Which orbitals give the best lower bound from a few operators: 7 electrons in 6 orbitals of NC···H···NH₂ with H1 1.46 Å from C and 1.13 Å from N4

The reacting complex NC···H···NH₂, with H1 1.46 Å from C and 1.13 Å from N4, in a straight line. Bond lengths in Å: C–N3 1.14. We keep 7 electrons in 6 delocalized ROHF/cc-pVDZ orbitals of the doublet, named by their main parts, and freeze the other 16. Filled in the mean field: 1 = σ(H1–N4) + σ(H1–C), 2 = σ(H1–N4) − σ(H1–C), 3 = π(C–N3). Half filled: 4 = p(N4). Empty: 5 = π*(C–N3), 6 = σ*(C–H1–N4).

Let a_p and b_p remove an up and a down electron from orbital p, and E_pq = a_p†a_q + b_p†b_q. Then H = Σ h_pq E_pq + ½ Σ (pq|rs) (E_pq E_rs − δ_qr E_ps) is defined by these rounded integrals, with h_pq = h_qp and (pq|rs) = (qp|rs) = (rs|pq). Any others are set to zero. That can drop small repulsion integrals. With that and the rounding, this H is only a model of the active space. Energies are in millihartree.
h11 = −3307, h22 = −2795, h33 = −2205, h44 = −2654, h55 = −1920, h66 = −2277, h12 = −42, h13 = −4, h14 = 96, h15 = 1, h16 = −9, h23 = −20, h24 = 3, h25 = −2, h26 = −52, h34 = 20, h35 = −249, h45 = −8, h46 = −61, h56 = −2
(11|11) = 691, (11|22) = 433, (11|33) = 214, (11|44) = 537, (11|55) = 237, (11|66) = 600, (22|22) = 517, (22|33) = 340, (22|44) = 358, (22|55) = 389, (22|66) = 487, (33|33) = 527, (33|44) = 182, (33|55) = 524, (33|66) = 279, (44|44) = 633, (44|55) = 198, (44|66) = 448, (55|55) = 557, (55|66) = 317, (66|66) = 656
(12|12) = 101, (14|14) = 59, (16|16) = 115, (23|23) = 19, (24|24) = 60, (25|25) = 40, (26|26) = 86, (35|35) = 148, (36|36) = 5, (45|45) = 5, (46|46) = 41, (56|56) = 12
(11|12) = 99, (11|13) = 5, (11|14) = −55, (11|16) = 14, (11|23) = 8, (11|24) = 35, (11|26) = 103, (11|34) = −9, (11|35) = 49, (11|45) = 5, (11|46) = −19, (22|12) = −48, (22|14) = 10, (22|23) = 5, (22|24) = −49, (22|25) = −5, (22|26) = −45, (22|35) = 96, (22|46) = 40, (33|12) = −59, (33|14) = 8, (33|24) = −60, (33|26) = −71, (33|34) = 8, (33|35) = −43, (33|45) = −6, (33|46) = 39, (44|12) = 112, (44|13) = 6, (44|14) = −14, (44|16) = 72, (44|24) = 88, (44|26) = 73, (44|34) = −8, (44|35) = 33, (44|45) = 10, (44|46) = −67, (55|12) = −73, (55|14) = 10, (55|24) = −71, (55|26) = −87, (55|34) = 7, (55|35) = −20, (55|45) = −5, (55|46) = 47, (66|12) = −5, (66|14) = −51, (66|16) = −65, (66|23) = 7, (66|24) = −18, (66|26) = 51, (66|34) = −7, (66|35) = 75, (66|46) = 18
(12|16) = 62, (12|24) = 61, (12|25) = 5, (12|26) = 60, (12|35) = −25, (12|46) = −36, (13|23) = −6, (13|25) = −9, (14|16) = 11, (14|24) = 18, (14|26) = −20, (14|46) = 17, (15|23) = −9, (15|25) = −13, (15|56) = 6, (16|24) = 20, (16|26) = −7, (16|46) = −34, (23|25) = 26, (23|34) = −6, (23|35) = 6, (23|36) = −9, (23|45) = −8, (23|56) = −13, (24|26) = 46, (24|35) = −21, (24|46) = −23, (25|34) = −8, (25|36) = −12, (25|45) = −13, (25|56) = −20, (26|35) = −29, (26|46) = −26, (34|35) = −5, (35|46) = 14, (36|56) = 8, (45|56) = 7

E₀ is the lowest energy of this finite-basis H for 7 electrons with total spin 1/2. ⟨H⟩ is linear in the moments γ_pq = ⟨E_pq⟩ and Γ(pq|rs) = ⟨E_pq E_rs⟩ − δ_qr γ_ps, the spin-free one- and two-electron reduced density matrices (RDMs). As H is real, we can take the state to be real, with γ_pq = γ_qp and Γ(pq|rs) = Γ(rs|pq) = Γ(qp|sr). Minimizing ⟨H⟩ over all values of the moments that meet a chosen set of necessary conditions is a semidefinite program, and gives a lower bound (the variational 2-RDM method, or bootstrap).

Our operators are the excitations E_pq, the triplet excitations M_pq = √6 b_p†a_q, the singlet pairs S_pq = b_q a_p + b_p a_q, the triplet pairs T_pq = √6 a_q a_p, the hole pairs S† and T†, and c_p = √2 a_p and c†. The square roots only clear fractions. Averaging a state over all directions of its spin leaves γ and Γ unchanged, so we always do so, for trial states too. Then γ and Γ determine the averages of our operators' products. Normal ordering gives
⟨S_pq†S_rs⟩ = Γ(pr|qs) + Γ(ps|qr)
For holes, add 2δ_pq w_rs + 2δ_rs w_pq − δ_ps w_rq − δ_rq w_ps to each Γ(pq|rs), where w = δ − γ.

The N-representability conditions that we impose are:
- Sum rules, two for the number of electrons and one for the total spin: Σ γ_pp = 7, Σ_r Γ(pq|rr) = 6γ_pq and Σ Γ(pq|qp) = −12.
- Box bounds: 0 ≤ γ_pp ≤ 2, 0 ≤ Γ(pp|qq) ≤ 4, and any other γ is within ±1 and Γ within ±2.
- ⟨A†A⟩ ≥ 0 for each single operator A above.
- The square O†O has ⟨O†O⟩ ≥ 0 for every real combination O of the operators in a chosen basis, so that their moment matrix ⟨A†B⟩ is positive semidefinite. It has a block for each type of operator, and the constant 1 counts as type E. Complete blocks give the P (S, T), Q (S†, T†) and G (E, M) conditions.

This H is small enough to diagonalize, so we do that first. To make a trial state, we take the main kets of the exact lowest state, and optimize and round their amplitudes. This trial state, which we don't normalize, gives an upper bound. In its kets, pq creates the singlet pair a_p†b_q† + a_q†b_p†, pp creates a_p†b_p†, and a lone p creates a_p†.
ψ = 100|11 22 33 4⟩ − 16|11 22 55 4⟩ − 11|11 33 44 2⟩ + 5|11 33 44 6⟩ − 5|11 33 66 4⟩ − 5|22 33 66 4⟩ + 4|16 33 44 2⟩ + 3|11 23 44 5⟩ − 3|11 33 46 2⟩ − 2|11 23 56 4⟩ + 2|11 25 33 4⟩ − 2|11 33 55 4⟩ + 2|11 44 55 2⟩ + 2|22 33 46 1⟩ − 2|22 33 66 1⟩ − |11 26 33 4⟩ − |11 33 66 2⟩ − |11 44 55 6⟩ + |11 55 66 4⟩ + |12 33 44 6⟩ − |12 33 55 4⟩ + |22 55 66 4⟩
Its energy is U ≈ −11834.796, and its correlation energy, counted from its first ket, is 45. The orbitals hold 1.99, 1.97, 1.95, 1.02, 0.05 and 0.02 electrons. By the gap we mean U minus the lower bound, and by a gain or loss a rise or fall of the lower bound. We also solve with complete blocks beforehand, and use that bound and E₀ to judge our progress and decide when to stop.

We start with these operators in the basis:
Complete blocks: E, M, T†
The bound is then −11881.9.

A complete block is the same condition in any orbitals, but a few operators are not, and nor are the box bounds. We add up to 11 operators in these orbitals, and then start again in localized orbitals that span the same space. To set that budget, we made a first run in each set of orbitals, not shown here. Each could go past 11 operators while its gap was still large, but had to stop once it had 23 or more. They added 11 and 11 respectively. We took the smallest number, but at least 11. At each step we look for single operators or small groups that would rule out the current minimizer, and shortlist them, mainly by cheap estimates that use ψ. We try each candidate by solving again, and keep the one that raises the bound most per operator. Those that we show or work through are picked afterwards: the winner, and a sample that favours large gains and violations. Choices are made before rounding, and ties or very near ties are broken arbitrarily. Gains, losses and computed bounds follow from the rounded gaps, so a very small gain or loss shows as zero. Moments, matrix entries, weights and other diagnostics are each rounded from unrounded values, so they can disagree in the last digits, or show as zero when small. Numbers are computed in floating point unless they are called proved. Proved bounds are rounded outwards, and the windows between them come from the printed numbers, as do percentages. By the minimizer we mean the optimal moments, taken near their analytic centre if they aren't unique.

The dual solution is a certificate: it writes ⟨H⟩ as the bound plus nonnegative terms, such as weighted squares. A term's slack is its value in ψ, so the slacks add up to the gap and show where the bound, or ψ, falls short. In a tight certificate, an operator's square can therefore have a large weight only if the operator nearly annihilates ψ. A certificate's split into squares isn't unique, so squares that we quote in different places can come from different splits.

Step 1. The gap is 47.1. We try 13 candidates, and show 9.
Slack in each block or other part of the certificate, leaving out any that rounds to zero: single operators 0.2, E 30.6, M 15.4, T† 0.9.
Terms with most slack, taking at most one from each block: the square of E55 − 0.9 E24 + 0.79 E33 − 2.19 + … with weight 92 has 16; the square of M25 − 0.58 M45 − 0.49 M15 + 0.49 M46 + … with weight 16 has 4.4.
(a) The minimizer has γ44 = 1.24 (1.02 in ψ) and Γ(24|44) = −0.01 (0.11 in ψ; coefficient 176 in ⟨H⟩). For A = S24† and B = S44†,
⟨A†A⟩ = 2 − γ22 − γ44 + Γ(22|44) + Γ(24|42) = 0
⟨A†B⟩ = −2γ24 + 2Γ(24|44) = −0.19, ⟨B†B⟩ = 4 − 4γ44 + 2Γ(44|44) = 0
So O = A + B has ⟨O†O⟩ = −0.38, against 0.006 in ψ.
Adding S24† and S44† gains 5.7.
(b) The minimizer has Γ(25|25) = −0.22 (−0.04 in ψ; coefficient 40 in ⟨H⟩), Γ(35|35) = −0.368 (−0.31 in ψ; coefficient 148 in ⟨H⟩), Γ(22|22) = 1.62, Γ(23|23) = −0.03, Γ(33|33) = 1.75 and Γ(55|55) = 0.077. For O = S55 + 0.2 S33 + 0.1 S22,
⟨O†O⟩ = 2Γ(55|55) + 0.08Γ(33|33) + 0.02Γ(22|22) + 0.8Γ(35|35) + 0.4Γ(25|25) + 0.08Γ(23|23) = 0.154 + 0.140 + 0.032 − 0.294 − 0.088 − 0.002 = −0.058, against 0.034 in ψ.
Adding S22, S33 and S55 gains 1.7.
(c) The minimizer has γ44 = 1.24 (1.02 in ψ), Γ(24|24) = −0.20 (0.00 in ψ; coefficient 60 in ⟨H⟩), γ22 = 1.81 and Γ(44|44) = 0.48. For O = S22† + S44†,
⟨O†O⟩ = [4 − 4γ22 + 2Γ(22|22)] + [4 − 4γ44 + 2Γ(44|44)] + 4Γ(24|24) = 0.00 + 0.00 − 0.80 = −0.80, against 0.023 in ψ.
Adding S22† and S44† gains 2.3.
Gains from other candidates: S11†, S22† and S44† → 5.1; S11†, S24† and S44† → 8.6; S11† and S44† → 2.6; S12† and S44† → 0.7; S22† and S24† → 1.7; S33† and S55† → 0.7.
We keep S24† and S44†. Since S24† puts an electron into the nearly full σ(H1–N4) − σ(H1–C), it nearly annihilates ψ, and its square averages to only 0.0057 there. The new certificate has S24† in the square of S44† + 0.56 S24†, with weight 64, and its cross terms with S24† supply 144 of the coefficient 176 of Γ(24|44) in ⟨H⟩.

In tables, O combines the new operators, and perhaps some already in the basis, so that its square has a negative average at the minimizer.

Step 2. The gap is 41.4. We try 25 candidates, and show 8.
The off-diagonal moments that lower the minimizer's energy most, relative to ψ, are Γ(24|24) = −0.26 (0.00 in ψ; coefficient 60 in ⟨H⟩), Γ(11|26) = −0.05 (0.01 in ψ; coefficient 206 in ⟨H⟩), Γ(16|16) = −0.19 (−0.10 in ψ; coefficient 115 in ⟨H⟩) and Γ(35|35) = −0.38 (−0.31 in ψ; coefficient 148 in ⟨H⟩).
add | O | ⟨O†O⟩ | in ψ | gain
S22, S33, S55 | S55 + 0.2 S33 + 0.1 S22 | −0.056 | 0.034 | 1.9
S22, S44, S66 | S66 + 0.3 S44 + 0.15 S22 | −0.025 | 0.060 | 0.2
S11† | S11† + S44† | −0.49 | 0.012 | 2.9
S12† | S44† + 0.9 S12† | −0.15 | 0.003 | 1.5
S14† | S14† + S44† | −0.056 | 0.0014 | 0.7
S22† | S22† + S44† | −1.0 | 0.02 | 7.1
S33† | S44† + 0.7 S33† | −0.13 | 0.051 | 0.2
S34† | S44† − 0.9 S34† | −0.050 | 0.022 | 0.1
We keep S22†, which puts a singlet pair into σ(H1–N4) − σ(H1–C). Since S22† puts an electron into the nearly full σ(H1–N4) − σ(H1–C), it nearly annihilates ψ, and its square averages to only 0.021 there. The new certificate has S22† in the square of S44† + 0.65 S24† + 0.19 S22†, with weight 65, and its cross terms with S22† supply 51 of the coefficient 60 of Γ(24|24) in ⟨H⟩.

Step 3. The gap is 34.3. We try 25 candidates, and show 6.
Slack by part: single operators 0.1, E 17.5, M 15.7, S† 0.2, T† 0.8.
Terms with most slack: the square of E55 + 0.84 E33 + 0.81 E22 − 3.18 + … with weight 132 has 5; the square of M26 − 0.91 M16 − 0.51 M25 + 0.34 M66 + … with weight 30 has 3.5.
add | O | ⟨O†O⟩ | in ψ | gain
S22, S33, S55 | S55 + 0.2 S33 + 0.1 S22 | −0.048 | 0.034 | 1.5
S11† | S44† + 0.9 S11† | −0.38 | 0.010 | 3.2
S12† | S12† + S44† | −0.27 | 0.003 | 2.3
S14† | S14† + S44† | −0.047 | 0.0014 | 1.1
S16† | S24† + 0.5 S16† | −0.0053 | 0.0039 | 0.4
S66† | S44† + 0.6 S22† + 0.1 S66† | −0.017 | 0.026 | 0.4
We keep S11†, which puts a singlet pair into σ(H1–N4) + σ(H1–C).

Step 4. The gap is 31.1. We try 23 candidates, and show 8.
add | O | ⟨O†O⟩ | in ψ | gain
S12, S33, S55 | S55 + 0.2 S33 − 0.1 S12 | −0.022 | 0.022 | 0.2
S22, S33, S55 | S55 + 0.2 S33 + 0.1 S22 | −0.047 | 0.034 | 1.4
S12† | S12† + S44† | −0.29 | 0.003 | 2.9
S16† | S44† + 0.8 S16† + 0.5 S11† | −0.015 | 0.0083 | 0.6
S33†, S55† | S33† + 0.9 S44† + 0.2 S55† | −0.24 | 0.008 | 1.1
S33†, S55†, S66† | S33† + 0.9 S44† + 0.2 S55† + 0.1 S66† | −0.27 | 0.049 | 2.8
S46† | S24† − 0.5 S22† − 0.2 S46† | −0.012 | 0.019 | 0.1
S66† | S11† + 0.9 S44† + 0.8 S22† + 0.2 S66† | −0.12 | 0.059 | 1.3
We keep S12†, which puts a singlet pair into σ(H1–N4) + σ(H1–C) and σ(H1–N4) − σ(H1–C).

Step 5. The gap is 28.18. We try 22 candidates, and show 10.
Off the diagonal, the energy is lowered most by Γ(16|16) = −0.19 (−0.10 in ψ; coefficient 115 in ⟨H⟩), Γ(11|26) = −0.04 (0.01 in ψ; coefficient 206 in ⟨H⟩) and Γ(35|35) = −0.37 (−0.31 in ψ; coefficient 148 in ⟨H⟩).
add | O | ⟨O†O⟩ | in ψ | gain
S12, S33, S55 | S55 + 0.2 S33 − 0.1 S12 | −0.020 | 0.022 | 0.22
S22, S33, S55 | S55 + 0.2 S33 + 0.1 S22 | −0.047 | 0.034 | 1.38
S14† | S14† + 0.9 S24† | −0.053 | 0.0066 | 3.25
S16† | S16† + S44† | −0.023 | 0.010 | 1.23
S23† | S44† − 0.7 S23† | −0.031 | 0.0054 | 0.02
S33† | S44† + 0.7 S33† | −0.14 | 0.051 | 0.10
S33†, S55† | S33† + 0.9 S44† + 0.2 S55† | −0.31 | 0.008 | 2.23
S33†, S55†, S66† | S33† + 0.9 S44† + 0.2 S55† + 0.1 S66† | −0.34 | 0.049 | 4.14
S35† | S24† + S44† + 0.5 S12† − 0.5 S35† | −0.012 | 0.0049 | 0.05
S66† | S11† + 0.9 S44† + 0.8 S22† + 0.2 S66† | −0.12 | 0.059 | 1.40
We keep S14†, which puts a singlet pair into σ(H1–N4) + σ(H1–C) and p(N4). The new certificate has S14† in the square of S14† + 0.84 S24† + 0.64 S12† + 0.56 S44† + …, with weight 56, and its cross terms with S14† supply 94 of the coefficient 224 of Γ(12|44) in ⟨H⟩.

Steps 6 to 9, showing only what we keep:
step | gap | add | O | ⟨O†O⟩ | in ψ | gain
6 | 24.93 | S66† | S11† + 0.6 S22† + 0.1 S66† | −0.035 | 0.0062 | 1.53
7 | 23.40 | S33†, S55† | S33† + S44† + 0.2 S55† | −0.47 | 0.009 | 2.72
8 | 20.68 | S46† | S22† + 0.2 S46† + 0.1 S55† + 0.1 S66† | −0.030 | 0.045 | 2.40
9 | 18.28 | S35† | S35† − 0.9 S12† + 0.8 S44† − 0.7 S24† − 0.3 S33† | −0.029 | 0.011 | 0.31

With 11 operators added, the bound is −11852.77 and the gap is 17.97.

The sum-of-squares certificate for the conditions that we chose, rounded to rational numbers and verified in exact arithmetic, proves E₀ ≥ −11852.77. These are some of its main squares:
weight | operator | slack
425 | E55 + 0.94 E33 − 0.45 E26 − 2.89 + … | 2.7
223 | E35 − 0.28 E26 + 0.24 E22 − 0.33 + … | 1.4
53 | M35 − 0.24 M26 + 0.21 M33 + 0.2 M66 + … | 0.5
The sum E33 + E55 counts the electrons in π(C–N3) and π*(C–N3) together, and that number fluctuates much less than its parts: its variance is 0.0030 in ψ, against 0.10 for E55 alone.

With the trial state, we have proved −11852.77 ≤ E₀ ≤ −11834.79, a window of 17.98, or 40% of ψ's correlation energy. Our earlier diagonalization gave E₀ ≈ −11836.94, so the lower bound is off by 15.83 and the upper by 2.15.

Now take localized orbitals. In terms of the first set of orbitals χ, they are:
1 = σ(H1–N4) ≈ 0.90χ1 + 0.43χ2
2 = σ(H1–C) ≈ 0.43χ1 − 0.90χ2
3 = π(C–N3) ≈ χ3
4 = p(N4) ≈ χ4
5 = π*(C–N3) ≈ χ5
6 = σ*(C–H1–N4) ≈ χ6
The integrals are rounded afresh, so E₀ may change a little:
h11 = −3246, h22 = −2857, h33 = −2204, h44 = −2654, h55 = −1920, h66 = −2277, h12 = −171, h14 = 88, h15 = −4, h16 = −30, h24 = 38, h25 = 10, h26 = 43, h34 = 20, h35 = −249, h36 = 1, h45 = −8, h46 = −61, h56 = −1
(11|11) = 780, (11|22) = 352, (11|33) = 191, (11|44) = 591, (11|55) = 208, (11|66) = 575, (22|22) = 590, (22|33) = 363, (22|44) = 304, (22|55) = 418, (22|66) = 512, (33|33) = 527, (33|44) = 182, (33|55) = 524, (33|66) = 279, (44|44) = 633, (44|55) = 198, (44|66) = 448, (55|55) = 557, (55|66) = 317, (66|66) = 656
(12|12) = 20, (14|14) = 73, (16|16) = 104, (23|23) = 21, (24|24) = 46, (25|25) = 44, (26|26) = 97, (35|35) = 148, (36|36) = 5, (45|45) = 5, (46|46) = 41, (56|56) = 12
(11|12) = 24, (11|14) = −11, (11|15) = 5, (11|16) = 106, (11|24) = −79, (11|25) = −5, (11|26) = −85, (11|34) = −12, (11|35) = 38, (11|45) = 7, (11|46) = −36, (22|12) = 10, (22|14) = −36, (22|16) = −68, (22|24) = 73, (22|26) = 39, (22|35) = 107, (22|46) = 57, (33|12) = −11, (33|14) = −18, (33|16) = −33, (33|23) = −4, (33|24) = 57, (33|26) = 63, (33|34) = 11, (33|35) = −43, (33|45) = −5, (33|46) = 39, (44|14) = 25, (44|15) = 5, (44|16) = 96, (44|24) = −86, (44|26) = −35, (44|34) = −11, (44|35) = 33, (44|45) = 10, (44|46) = −67, (55|12) = −13, (55|14) = −21, (55|16) = −40, (55|23) = −4, (55|24) = 69, (55|26) = 77, (55|34) = 10, (55|35) = −20, (55|45) = −5, (55|46) = 47, (66|12) = 47, (66|14) = −54, (66|16) = −36, (66|24) = −5, (66|26) = −74, (66|34) = −6, (66|35) = 75, (66|46) = 18
(12|14) = −25, (12|16) = −22, (12|24) = −5, (12|26) = −32, (14|16) = 17, (14|24) = −12, (14|25) = −4, (14|26) = 6, (14|35) = −6, (14|46) = 6, (15|23) = −4, (15|25) = −6, (16|24) = −33, (16|26) = 16, (16|35) = −13, (16|46) = −42, (23|25) = 29, (23|34) = 6, (23|36) = 9, (23|45) = 9, (23|56) = 14, (24|26) = 39, (24|35) = 21, (24|46) = 28, (25|34) = 8, (25|36) = 13, (25|45) = 13, (25|56) = 21, (26|35) = 26, (26|46) = 10, (34|35) = −4, (34|56) = 4, (35|45) = 4, (35|46) = 14, (36|45) = 4, (36|56) = 8, (45|56) = 7

As before, we first diagonalize H, solve with complete blocks, and make a trial state:
ψ = 100|11 22 33 4⟩ − 16|11 22 55 4⟩ + 8|11 33 44 2⟩ − 5|11 33 66 4⟩ + 4|11 33 44 6⟩ + 4|11 33 46 2⟩ − 4|16 33 44 2⟩ − 4|22 33 66 4⟩ − 3|11 23 44 5⟩ − 3|11 33 55 4⟩ − 3|22 33 44 1⟩ + 2|11 23 56 4⟩ − 2|22 33 66 1⟩ + |11 22 56 3⟩ + |11 26 33 4⟩ − |11 44 55 2⟩ − |11 46 55 2⟩ + |11 55 66 4⟩ + |16 22 35 4⟩ + |16 44 55 2⟩ + |22 33 44 6⟩ − |22 35 44 1⟩ + |22 55 66 4⟩
Its energy is U ≈ −11837.826, and its correlation energy, counted from its first ket, is 44. The orbitals hold 1.99, 1.97, 1.95, 1.01, 0.06 and 0.02 electrons.

With the same starting basis, the bound is −11883.4.

Step 1. The gap is 45.6. We try 13 candidates, and show 7.
Slack by part: single operators 0.2, E 29.2, M 15.1, T† 1.1.
Off the diagonal, the energy is lowered most by γ12 = 0.07 (0.00 in ψ; coefficient −342 in ⟨H⟩), Γ(16|44) = −0.10 (−0.01 in ψ; coefficient 192 in ⟨H⟩), Γ(11|16) = −0.08 (−0.01 in ψ; coefficient 212 in ⟨H⟩) and Γ(11|26) = 0.05 (−0.03 in ψ; coefficient −170 in ⟨H⟩).
add | O | ⟨O†O⟩ | in ψ | gain
S22, S33, S55 | S55 + 0.2 S33 + 0.1 S22 | −0.066 | 0.027 | 2.4
S11†, S22†, S44† | S44† + 0.8 S11† + 0.7 S22† | −1.0 | 0.03 | 7.0
S11†, S33†, S44† | S44† + 0.9 S11† − 0.4 S33† | −0.71 | 0.024 | 6.3
S11†, S44† | S11† + S44† | −0.66 | 0.009 | 6.3
S22†, S44†, S55† | S22† + 0.9 S44† + 0.1 S55† | −0.63 | 0.037 | 2.2
S22†, S44†, S66† | S22† + S44† + 0.1 S66† | −0.68 | 0.022 | 2.2
S33†, S55† | S33† + 0.2 S55† | −0.077 | 0.0068 | 0.6
We keep S11† and S44†. The new certificate has S11† in the square of S44† + 0.36 S11†, with weight 42, and its cross terms with S11† supply 61 of the coefficient 73 of Γ(14|14) in ⟨H⟩.

Step 2. The gap is 39.3. We try 25 candidates, and show 8.
Terms with most slack: the square of E55 + 0.84 E33 + 0.77 E22 − 3.13 + … with weight 315 has 13; the square of M25 − 0.63 M66 + 0.51 M26 + 0.38 M56 + … with weight 23 has 3.7.
(a) The minimizer has γ44 = 1.23 (1.01 in ψ) and Γ(14|44) = −0.06 (0.03 in ψ; coefficient 50 in ⟨H⟩). For A = S14† and B = S44†,
⟨A†A⟩ = 2 − γ11 − γ44 + Γ(11|44) + Γ(14|41) = 0
⟨A†B⟩ = −2γ14 + 2Γ(14|44) = −0.12, ⟨B†B⟩ = 4 − 4γ44 + 2Γ(44|44) = 0.00
So O = A + B has ⟨O†O⟩ = −0.24, against 0.001 in ψ.
Adding S14† gains 6.0.
(b) The minimizer has γ44 = 1.23 (1.01 in ψ), Γ(22|22) = 1.70 (1.96 in ψ), Γ(24|24) = −0.11 (0.00 in ψ; coefficient 46 in ⟨H⟩), γ22 = 1.85 and Γ(44|44) = 0.46. For O = S22† + S44†,
⟨O†O⟩ = [4 − 4γ22 + 2Γ(22|22)] + [4 − 4γ44 + 2Γ(44|44)] + 4Γ(24|24) = 0.00 + 0.00 − 0.44 = −0.44, against 0.022 in ψ.
Adding S22† gains 0.7.
(c) The minimizer has Γ(25|25) = −0.24 (−0.06 in ψ; coefficient 44 in ⟨H⟩), Γ(35|35) = −0.36 (−0.31 in ψ; coefficient 148 in ⟨H⟩), Γ(23|23) = −0.01, Γ(33|33) = 1.74 and Γ(55|55) = 0.076. For O = S55 + 0.2 S33 + 0.1 S22,
⟨O†O⟩ = 2Γ(55|55) + 0.08Γ(33|33) + 0.02Γ(22|22) + 0.8Γ(35|35) + 0.4Γ(25|25) + 0.08Γ(23|23) = 0.152 + 0.139 + 0.034 − 0.288 − 0.096 − 0.001 = −0.060, against 0.027 in ψ.
Adding S22, S33 and S55 gains 2.3.
Gains from other candidates: S12† → 0.4; S13† → 0.1; S24† → 5.9; S33† → 0.0; S35† → 0.1.
We keep S14†, which puts a singlet pair into σ(H1–N4) and p(N4).

Step 3. The gap is 33.3. We try 25 candidates, and show 7.
Slack by part: E 18.2, M 13.8, S† 0.2, T† 1.1.
Off the diagonal, the energy is lowered most by Γ(16|44) = −0.08 (−0.01 in ψ; coefficient 192 in ⟨H⟩), Γ(11|16) = −0.06 (−0.01 in ψ; coefficient 212 in ⟨H⟩) and Γ(11|26) = 0.03 (−0.03 in ψ; coefficient −170 in ⟨H⟩).
add | O | ⟨O†O⟩ | in ψ | gain
S22, S33, S55 | S55 + 0.2 S33 + 0.1 S22 | −0.063 | 0.027 | 2.4
S12† | S12† − S44† | −0.36 | 0.004 | 2.0
S22† | S22† + S44† | −0.70 | 0.022 | 3.3
S23† | S44† − 0.8 S23† | −0.063 | 0.0069 | 0.1
S24† | S44† − 0.9 S24† | −0.20 | 0.006 | 4.2
S33† | S44† + 0.8 S14† − 0.5 S33† | −0.037 | 0.026 | 0.0
S34† | S44† − 0.9 S34† | −0.12 | 0.023 | 0.4
We keep S24†, which puts a singlet pair into σ(H1–C) and p(N4). The new certificate has S24† in the square of S44† + 0.9 S14† − 0.51 S24† + 0.29 S11†, with weight 61, and its cross terms with S24† supply −125 of the coefficient −172 of Γ(24|44) in ⟨H⟩.

Step 4. The gap is 29.09. We try 23 candidates.
As a check, we then solve for each operator not yet in block S†, with these gains: S12† → 2.32; S13† → 0.04; S15† → 0.01; S16† → 0.20; S22† → 3.57; S23† → 0.02; S25† → 0.01; S26† → 0.06; S33† → 0.08; S34† → 0.13; S35† → 0.03; S36† → 0.01; S45† → 0.01; S46† → 0.09; S55† → 0.01; S56† → 0.01; S66† → 0.50.
The best of these is also the best of our candidates. We keep S22†, which puts a singlet pair into σ(H1–C).

Step 5. The gap is 25.52. We try 23 candidates, and show 7.
add | O | ⟨O†O⟩ | in ψ | gain
S22, S33, S55 | S55 + 0.2 S33 + 0.1 S22 | −0.055 | 0.027 | 2.11
S22, S44, S66 | S66 + 0.3 S44 + 0.1 S22 | −0.012 | 0.024 | 0.02
S26, S35 | S35 + 0.9 S26 | −0.010 | 0.0086 | 0.07
S12† | S12† − S44† | −0.31 | 0.004 | 1.72
S13† | S13† + S44† | −0.034 | 0.0030 | 0.02
S34† | S34† − S44† | −0.089 | 0.028 | 0.20
S35† | S44† − 0.4 S35† | −0.0031 | 0.0027 | 0.01
We keep S12†, which puts a singlet pair into σ(H1–N4) and σ(H1–C). The new certificate has S12† in the square of S14† − 0.38 S24† − 0.36 S12† + 0.34 S11† + …, with weight 59, and its cross terms with S12† supply −43 of the coefficient −158 of Γ(11|24) in ⟨H⟩.

Steps 6 to 9, showing only what we keep:
step | gap | add | O | ⟨O†O⟩ | in ψ | gain
6 | 23.80 | S66† | S11† + 0.6 S22† + 0.1 S66† | −0.039 | 0.0095 | 1.60
7 | 22.20 | S46†, S55† | S22† + 0.2 S46† + 0.1 S55† + 0.1 S66† | −0.053 | 0.044 | 3.62
8 | 18.58 | S33† | S33† − S44† + 0.2 S55† | −0.12 | 0.009 | 0.49
9 | 18.09 | S35† | S22† + S35† + 0.9 S24† − 0.5 S33† + 0.2 S46† + 0.1 S66† | −0.041 | 0.030 | 0.37

With 11 operators added, the bound is −11855.55 and the gap is 17.72.

The sum-of-squares certificate for the conditions that we chose, rounded to rational numbers and verified in exact arithmetic, proves E₀ ≥ −11855.55. These are some of its main squares:
weight | operator | slack
431 | E55 + 0.94 E33 + 0.45 E22 − 2.97 + … | 3.0
223 | E35 + 0.27 E22 + 0.25 E26 − 0.43 + … | 1.0
50 | M35 + 0.24 M33 + 0.2 M66 + 0.2 M24 + … | 0.4
The sum E33 + E55 counts the electrons in π(C–N3) and π*(C–N3) together, and that number fluctuates much less than its parts: its variance is 0.0034 in ψ, against 0.10 for E55 alone.

With the trial state, we have proved −11855.55 ≤ E₀ ≤ −11837.82, a window of 17.73, or 40% of ψ's correlation energy. Our earlier diagonalization gave E₀ ≈ −11839.92, so the lower bound is off by 15.63 and the upper by 2.10.

Each set of orbitals has its own trial state, and complete blocks would leave them gaps of 13.95 and 13.45. So to compare them, we give how far each gap is above that:
operators added, at most | delocalized orbitals | localized orbitals
0 | 33.1 | 32.1
2 | 27.4 | 25.8
4 | 17.1 | 15.64
7 | 9.45 | 8.75
9 | 6.73 | 5.13
11 | 4.02 | 4.27